Replacing an exponential by a rational function for a Yukawa well in three dimensions

(a) A particle in three dimensions has H = −∇² + V with V = −2/r − 20e^(−r)/r (ħ²/2m = 1). E₀ is its lowest energy with angular momentum ℓ = 2. Enclose E₀ using only rational arithmetic for the lower bound.
(b) As in (a), with V = −2/r − 60e^(−r)/r.

Bounds are rounded outwards (lower ones down, upper ones up). Gaps and percentages come from the rounded numbers as printed.

(a) Writing ψ = r²Yf(r), with Y a spherical harmonic, makes f a radial function in 7 dimensions, with ∇²f = f″ + 6f′/r and weight r⁶.

For real W(r), integrating ‖f′ + Wf‖² by parts gives H = A†A + U, with A = d/dr + W and U = V + div W − W², where div W = W′ + 6W/r (it is enough to treat f that vanish near r = 0). As A†A ≥ 0, E₀ ≥ inf U, and a number lies under U if the difference can be written with no negative term. Cutting the series of e^r makes the well deeper, so V may be replaced by a rational function under it.

With V ≥ −2/r − 20/(r + r²) and W = 3(r + 3)/(2(r + 1)),
  div W − W² = −3(3r³ + 6r² − 17r − 36)/(4r(r + 1)²)
  r(r + 1)²(U + 31/8) = 13r³/8 + 5r²/4 − 59r/8 + 5 = (r − 1)²(13r/8 + 9/2) + 1/2 ≥ 0
so E₀ ≥ −31/8 > −3.88.

With V ≥ −2/r − 20/(r + r² + r³/2) and W = (5r + 18)/(4(r + 1)),
  div W − W² = −(25r³ + 60r² − 176r − 432)/(16r(r + 1)²)
  r(r + 1)²(r² + 2r + 2)(U + 15/8) = 5r⁵/16 − 11r⁴/8 + 11r³/2 − 5r²/4 − 49r/4 + 10 = r(r − 1)²[(5/16)(r − 6/5)² + 259/80] + (55/8)(r − 51/44)² + 1075/1408 ≥ 0
so E₀ ≥ −15/8 > −1.88.

Upper bound. With the true V, f = e^(−ar) has ⟨H⟩ = a² − 2a/3 − (20a/3)(2a/(2a + 1))⁶, least near a = 2.63. For a = 5/2, E₀ ≤ 25/4 − 5/3 − (50/3)(5/6)⁶ < −0.99.

So −1.88 ≤ E₀ ≤ −0.99, a gap of 13% of the kinetic energy (6.72). Numerically (uncertified) E₀ ≈ −1.087. On the same scale the lower bounds −3.88 and −1.88 miss it by 42% and 12%, and the upper by 1.4%.

(b) With V ≥ −2/r − 60/(r + r²) and W = 3(5r + 7)/(2(r + 1)),
  div W − W² = −3(75r³ + 150r² + 7r − 84)/(4r(r + 1)²)
  r(r + 1)²(U + 499/8) = 49r³/8 + 41r²/4 − 55r/8 + 1 = (r − 1/3)²(49r/8 + 5/6) + (27/2)(r − 7/27)² ≥ 0
so E₀ ≥ −499/8 = −62.375.

With V ≥ −2/r − 60/(r + r² + r³/2) and W = 5(12r + 17)/(8(r + 1)),
  div W − W² = −15(240r³ + 488r² + 31r − 272)/(64r(r + 1)²)
  r(r + 1)²(r² + 2r + 2)(U + 172/3) = 13r⁵/12 + 11r⁴/24 + 8605r³/192 + 975r²/32 − 2339r/96 + 7/2 = (r − 1/4)²(13r³/12 + r² + 181r/4 + 4415/96) + (169/24)(r − 31/104)² ≥ 0
so E₀ ≥ −172/3 > −57.334.

Upper bound. With the true V, f = e^(−ar) has ⟨H⟩ = a² − 2a/3 − 20a(2a/(2a + 1))⁶, least near a = 9.92. For a = 10, E₀ ≤ 100 − 20/3 − 200(20/21)⁶ < −55.909.

So −57.334 ≤ E₀ ≤ −55.909, a gap of 1.4% of the kinetic energy (98.4). Numerically (uncertified) E₀ ≈ −55.9349. On the same scale the lower bounds −62.375 and −57.334 miss it by 6.5% and 1.4%, and the upper by 0.026%.